Frustration among twelve commuting Pauli strings on five qubits

Each site has a spin ½ with Pauli matrices X, Y, Z, and a string is a product of these. Using the relations among its commuting terms, find the lowest eigenvalue E₀ of
  (a) H = −2Y₂Y₃ − 2Y₄Y₅ + 2Z₁Z₂Z₃ + 2Z₁X₂X₃ − X₁Y₂Y₄ + 2X₁Y₂Y₅ − X₁Y₃Y₄ − 2Z₁X₄X₅ − Y₁Z₂X₃Y₄ − 2Y₁X₂Z₃Y₄ − 2Y₁Z₂X₃Y₅ − 2Z₂Z₃Z₄Z₅
  (b) H = 3Y₂Y₃ − 2Y₄Y₅ − 5X₁X₂X₃ + 3X₁Z₂Z₃ + 2Z₁Y₂Y₄ − 2Z₁Y₂Y₅ − 5X₁X₄X₅ + 2Y₁Z₂X₃Y₅ − 2Y₁Y₂Z₄X₅ − 2Y₁Y₃X₄Z₅ − 5Y₁Y₃Z₄X₅ − 5Y₂Y₃Y₄Y₅
  (c) H = −Y₂X₃ − Y₄X₅ − Y₁Z₂Y₃ − Z₁Y₂Y₄ − Z₁Y₂X₅ − Z₁X₃Y₄ − Z₁X₃X₅ − Y₁Z₄Y₅ − Y₁X₄Z₅ + X₁X₂Y₃X₅ + X₁X₃Z₄Z₅ − X₂Z₃X₄Z₅
  (d) H = −Y₂Y₃ + 2X₄Y₅ − 2X₁Z₂X₃ + Z₁Y₂X₄ + 2Z₁Y₂Y₅ − Z₁Y₃X₄ − 2Z₁Y₃Y₅ − 2X₁Y₄Z₅ − 2Y₁Z₂Z₃X₄ + 2Y₁Z₂Z₃Y₅ + Y₁Y₃Y₄X₅ − Y₂Y₃X₄Y₅

(a) Give each string the sign that H favours: g₁ = Y₂Y₃, g₂ = Y₄Y₅, g₃ = −Z₁Z₂Z₃, g₄ = −Z₁X₂X₃, g₅ = X₁Y₂Y₄, g₆ = −X₁Y₂Y₅, g₇ = X₁Y₃Y₄, g₈ = Z₁X₄X₅, g₉ = Y₁Z₂X₃Y₄, g₁₀ = Y₁X₂Z₃Y₄, g₁₁ = Y₁Z₂X₃Y₅, g₁₂ = Z₂Z₃Z₄Z₅. With the projectors uₖ = (1 − gₖ)/2,
  H = −21 + 4u₁ + 4u₂ + 4u₃ + 4u₄ + 2u₅ + 4u₆ + 2u₇ + 4u₈ + 2u₉ + 4u₁₀ + 4u₁₁ + 4u₁₂.

Where a product is −1, at least one factor is −1. Among the frustrated products are
  g₃g₅g₁₀ = (−Y₁X₂Z₃Y₄)(Y₁X₂Z₃Y₄) = −1, so u₃ + u₅ + u₁₀ ≥ 1
  g₃g₇g₉ = (−Y₁Z₂X₃Y₄)(Y₁Z₂X₃Y₄) = −1, so u₃ + u₇ + u₉ ≥ 1
  g₄g₆g₁₁ = (−Y₁Z₂X₃Y₅)(Y₁Z₂X₃Y₅) = −1, so u₄ + u₆ + u₁₁ ≥ 1
With weights 2, 2 and 4 they add up to 4u₃ + 4u₄ + 2u₅ + 4u₆ + 2u₇ + 2u₉ + 2u₁₀ + 4u₁₁ ≥ 8. No coefficient exceeds H's, so E₀ ≥ −21 + 8 = −13.

The strings g₁, g₂, g₃, g₅ and g₈ are independent, so some state has g₁ = g₂ = g₃ = g₈ = 1, g₅ = −1. In it
  g₄ = −g₁g₃ = −1
  g₆ = −g₂g₅ = 1
  g₇ = g₁g₅ = −1
  g₉ = −g₁g₃g₅ = 1
  g₁₀ = −g₃g₅ = 1
  g₁₁ = −g₁g₂g₃g₅ = 1
  g₁₂ = g₂g₃g₈ = 1
It pays for g₄, g₅ and g₇, and has energy −21 + 4 + 2 + 2 = −13. The bounds meet, so E₀ = −13.

(b) Let g₁ = −Y₂Y₃, g₂ = Y₄Y₅, g₃ = X₁X₂X₃, g₄ = −X₁Z₂Z₃, g₅ = −Z₁Y₂Y₄, g₆ = Z₁Y₂Y₅, g₇ = X₁X₄X₅, g₈ = −Y₁Z₂X₃Y₅, g₉ = Y₁Y₂Z₄X₅, g₁₀ = Y₁Y₃X₄Z₅, g₁₁ = Y₁Y₃Z₄X₅, g₁₂ = Y₂Y₃Y₄Y₅. Then
  H = −38 + 6u₁ + 4u₂ + 10u₃ + 6u₄ + 4u₅ + 4u₆ + 10u₇ + 4u₈ + 4u₉ + 4u₁₀ + 10u₁₁ + 10u₁₂.

Among the frustrated products are
  g₁g₂g₁₂ = (−Y₂Y₃Y₄Y₅)(Y₂Y₃Y₄Y₅) = −1, so u₁ + u₂ + u₁₂ ≥ 1
  g₁g₃g₄ = (X₁Z₂Z₃)(−X₁Z₂Z₃) = −1, so u₁ + u₃ + u₄ ≥ 1
  g₃g₆g₈ = (Y₁Z₂X₃Y₅)(−Y₁Z₂X₃Y₅) = −1, so u₃ + u₆ + u₈ ≥ 1
  g₅g₇g₉ = (−Y₁Y₂Z₄X₅)(Y₁Y₂Z₄X₅) = −1, so u₅ + u₇ + u₉ ≥ 1
With weights 4, 2, 4 and 4 they add up to 6u₁ + 4u₂ + 6u₃ + 2u₄ + 4u₅ + 4u₆ + 4u₇ + 4u₈ + 4u₉ + 4u₁₂ ≥ 14, so E₀ ≥ −38 + 14 = −24.

The strings g₁, g₂, g₃, g₅ and g₇ are independent, so some state has g₁ = g₅ = −1, g₂ = g₃ = g₇ = 1. In it
  g₄ = −g₁g₃ = 1
  g₆ = −g₂g₅ = 1
  g₈ = g₂g₃g₅ = −1
  g₉ = −g₅g₇ = 1
  g₁₀ = g₁g₂g₅g₇ = 1
  g₁₁ = g₁g₅g₇ = 1
  g₁₂ = −g₁g₂ = 1
It pays for g₁, g₅ and g₈, and has energy −38 + 6 + 4 + 4 = −24. The bounds meet, so E₀ = −24.

(c) Let g₁ = Y₂X₃, g₂ = Y₄X₅, g₃ = Y₁Z₂Y₃, g₄ = Z₁Y₂Y₄, g₅ = Z₁Y₂X₅, g₆ = Z₁X₃Y₄, g₇ = Z₁X₃X₅, g₈ = Y₁Z₄Y₅, g₉ = Y₁X₄Z₅, g₁₀ = −X₁X₂Y₃X₅, g₁₁ = −X₁X₃Z₄Z₅, g₁₂ = X₂Z₃X₄Z₅. Then
  H = −12 + 2u₁ + 2u₂ + 2u₃ + 2u₄ + 2u₅ + 2u₆ + 2u₇ + 2u₈ + 2u₉ + 2u₁₀ + 2u₁₁ + 2u₁₂.

Among the frustrated products are
  g₂g₈g₉ = (−Y₁X₄Z₅)(Y₁X₄Z₅) = −1, so u₂ + u₈ + u₉ ≥ 1
  g₃g₅g₁₀ = (X₁X₂Y₃X₅)(−X₁X₂Y₃X₅) = −1, so u₃ + u₅ + u₁₀ ≥ 1
With weights 2 and 2 they add up to 2u₂ + 2u₃ + 2u₅ + 2u₈ + 2u₉ + 2u₁₀ ≥ 4, so E₀ ≥ −12 + 4 = −8.

The strings g₁, g₂, g₃, g₄ and g₈ are independent, so some state has g₁ = g₂ = g₄ = 1, g₃ = g₈ = −1. In it
  g₅ = g₂g₄ = 1
  g₆ = g₁g₄ = 1
  g₇ = g₁g₂g₄ = 1
  g₉ = −g₂g₈ = 1
  g₁₀ = −g₂g₃g₄ = 1
  g₁₁ = −g₁g₂g₄g₈ = 1
  g₁₂ = g₁g₂g₃g₈ = 1
It pays for g₃ and g₈, and has energy −12 + 2 + 2 = −8. The bounds meet, so E₀ = −8.

(d) Let g₁ = Y₂Y₃, g₂ = −X₄Y₅, g₃ = X₁Z₂X₃, g₄ = −Z₁Y₂X₄, g₅ = −Z₁Y₂Y₅, g₆ = Z₁Y₃X₄, g₇ = Z₁Y₃Y₅, g₈ = X₁Y₄Z₅, g₉ = Y₁Z₂Z₃X₄, g₁₀ = −Y₁Z₂Z₃Y₅, g₁₁ = −Y₁Y₃Y₄X₅, g₁₂ = Y₂Y₃X₄Y₅. Then
  H = −19 + 2u₁ + 4u₂ + 4u₃ + 2u₄ + 4u₅ + 2u₆ + 4u₇ + 4u₈ + 4u₉ + 4u₁₀ + 2u₁₁ + 2u₁₂.

Among the frustrated products are
  g₁g₂g₁₂ = (−Y₂Y₃X₄Y₅)(Y₂Y₃X₄Y₅) = −1, so u₁ + u₂ + u₁₂ ≥ 1
  g₂g₄g₅ = (Z₁Y₂Y₅)(−Z₁Y₂Y₅) = −1, so u₂ + u₄ + u₅ ≥ 1
  g₃g₇g₁₀ = (Y₁Z₂Z₃Y₅)(−Y₁Z₂Z₃Y₅) = −1, so u₃ + u₇ + u₁₀ ≥ 1
  g₅g₆g₁₂ = (−Y₂Y₃X₄Y₅)(Y₂Y₃X₄Y₅) = −1, so u₅ + u₆ + u₁₂ ≥ 1
  g₁g₅g₈g₁₁ = (−Z₁Y₃Y₅)(X₁Y₄Z₅)(−Y₁Y₃Y₄X₅) = (Y₁Y₃Y₄X₅)(−Y₁Y₃Y₄X₅) = −1, so u₁ + u₅ + u₈ + u₁₁ ≥ 1
  g₂g₆g₈g₁₁ = (−Z₁Y₃Y₅)(X₁Y₄Z₅)(−Y₁Y₃Y₄X₅) = (Y₁Y₃Y₄X₅)(−Y₁Y₃Y₄X₅) = −1, so u₂ + u₆ + u₈ + u₁₁ ≥ 1
With weights 1, 2, 4, 1, 1 and 1 they add up to 2u₁ + 4u₂ + 4u₃ + 2u₄ + 4u₅ + 2u₆ + 4u₇ + 2u₈ + 4u₁₀ + 2u₁₁ + 2u₁₂ ≥ 10, so E₀ ≥ −19 + 10 = −9.

The strings g₁, g₂, g₃, g₄ and g₈ are independent, so some state has g₁ = g₂ = g₃ = g₈ = 1, g₄ = −1. In it
  g₅ = −g₂g₄ = 1
  g₆ = −g₁g₄ = 1
  g₇ = g₁g₂g₄ = −1
  g₉ = −g₁g₃g₄ = 1
  g₁₀ = −g₁g₂g₃g₄ = 1
  g₁₁ = g₁g₂g₄g₈ = −1
  g₁₂ = −g₁g₂ = −1
It pays for g₄, g₇, g₁₁ and g₁₂, and has energy −19 + 2 + 4 + 2 + 2 = −9. The bounds meet, so E₀ = −9.